Relaxation rate of a kinetically constrained three-state chain

In equilibrium the sites of an infinite chain independently hold 0, 1 or 2, with probabilities 1/2, 1/4 and 1/4. Site i is redrawn at rate 1 in the surroundings 0·1, 0·2, 1·1, 2·0, 2·2 and at rate 2 in the surroundings 1·0, 1·2, 2·1 (the dot is site i), and is frozen otherwise. Bound the generator's gap Δ.

All bounds are rounded outwards (lower ones down, upper ones up). The percentage width comes from the printed bounds.

Minus the generator is H = Σhᵢ, where hᵢ = g(1 − average over site i), and the rate g depends on the context, which is written with a dot for that site. A site with 1 on its right is always mobile, so that string can spread to free any site, and only constants are invariant.

On 2 free sites (in parentheses) between fixed ones, the slowest blocks of H are
0(00,01,02,10,11,12,20,21,22)1 (and 1 more with this spectrum): [[2,−1,−1,0,0,0,0,0,0], [−2,5,−1,0,−1,0,0,−1,0], [−2,−1,5,0,0,−1,0,0,−1], [0,0,0,2,−1,−1,0,0,0], [0,−2,0,−2,6,−1,0,−1,0], [0,0,−2,−2,−1,6,0,0,−1], [0,0,0,0,0,0,4,−2,−2], [0,−2,0,0,−1,0,−4,9,−2], [0,0,−2,0,0,−1,−4,−2,9]]/4, characteristic polynomial x(x − 2)(2x² − 4x + 1)(4x² − 16x + 13)(8x³ − 32x² + 33x − 8), eigenvalues 0, (2 − √2)/2, 0.352, 1.13, (4 − √3)/2, …
0(01,02,10,11,12,20,21,22)0: [[2,0,0,−1,0,0,−1,0], [0,2,0,0,−1,0,0,−1], [0,0,4,−2,−2,0,0,0], [−2,0,−4,9,−2,0,−1,0], [0,−2,−4,−2,9,0,0,−1], [0,0,0,0,0,2,−1,−1], [−2,0,0,−1,0,−2,6,−1], [0,−2,0,0,−1,−2,−1,6]]/4, characteristic polynomial x(4x³ − 20x² + 27x − 7)(8x⁴ − 40x³ + 63x² − 35x + 6), eigenvalues 0, 0.324, 0.338, 0.582, 1.59, …

Upper bounds. A test function Σₓe^(ikx)uₓ gives Δ ≤ f/S, its Dirichlet form over its variance, per site. Below, [w] is 1 where the string w occurs and 0 elsewhere. For u = [000] at k = 0, f sums probability × rate × |change|² over one direction of each move that contributes: 00(1→0)1 1/64 × 1/2 × 1; 00(1→0)2 1/64 × 1/2 × 1; 00(2→0)1 1/64 × 1/2 × 1; 00(2→0)2 1/64 × 1/2 × 1; 1(1→0)00 1/64 × 1 × 1; 1(2→0)00 1/64 × 1 × 1; 2(1→0)00 1/64 × 1/2 × 1; 2(2→0)00 1/64 × 1/2 × 1. S is the Fourier sum of the covariances at all distances. The best few distinct bounds from each length of string, with k the best multiple of π/2 or π/3 for each u:
u | mean | covariance at distance 0, 1, … | k | S | f | Δ ≤
[0] | 1/2 | 1/4 | 0 | 1/4 | 1/4 | 1
[00] | 1/4 | 3/16, 1/16 | 0 | 5/16 | 5/32 | 1/2
[01] | 1/8 | 7/64, −1/64 | π | 9/64 | 5/32 | 10/9
[000] | 1/8 | 7/64, 3/64, 1/64 | 0 | 15/64 | 5/64 | 1/3
[020] | 1/16 | 15/256, −1/256, 1/256 | π | 19/256 | 11/128 | 22/19
Optimizing u on 1, 2, 3, 4, 5 sites (2, 6, 18, 54, 162 parameters, 0.2 s) gives Δ ≤ 1, 0.446, 0.272, 0.212, 0.179 at k = 0.

Lower bounds. Let εₘ be the least nonzero level of m consecutive terms with the worst fixed boundary. Terms more than 1 apart commute, so their products are ≥ 0, and ‖h‖ ≤ 2. Squaring the block and adding its translates, as Knabe did, then gives Δ ≥ (mεₘ − 2)/(m − 1), which no length below makes positive. More flexibly, a semidefinite program makes Σᵢⱼhᵢhⱼ/(m − |i − j|) − γΣhᵢ/m + Y⊗1 − 1⊗Y ≥ 0 on the block, where Y acts on the excited states of m − 1 terms, within each class of strings that they connect. Over all translates Y cancels and only distant products are missing, so H² ≥ γH and Δ ≥ γ.
m | largest matrix | εₘ ≥ | that boundary | unknowns in Y | γ | seconds
2 | 9 | 0.2928 | 0…1 | 24 | fails (≈ −0.47) | 0.03
3 | 27 | 0.1806 | 0…1 | 316 | fails (≈ −0.00095) | 0.1
4 | 81 | 0.1271 | 0…1 | 3133 | 0.0368 | 8
5 | 243 | 0.0998 | 0…1 | – | not run | 0.3

What mattered at m = 4. Each version of that inequality is limited by a worst block state (uncertified), whose products at distance 0, 1, … add up to about the best γ, in units of its energy. With Y = 0 it has 14, 41, 34, 11% of its energy on successive terms, whereas Y forces equal shares.
version | % of its energy in the leading contexts | products by distance | γ
Y = 0 | 1·0: 49, 2·0: 37, 1·1: 4, 1·2: 4, the rest: 6 | 1.545, −1.891, 0.121, 0.005 | none
no products beyond distance 1 | 1·0: 30, 2·0: 30, 0·1: 12, 0·2: 12, the rest: 16 | 1.377, −1.539 | none
full | 0·1: 41, 0·2: 39, 2·0: 8, 1·0: 7, the rest: 5 | 1.0964, −1.1208, 0.0588, 0.0024 | 0.0368

So 0.0368 ≤ Δ ≤ 0.179, a width of 79% of the upper bound.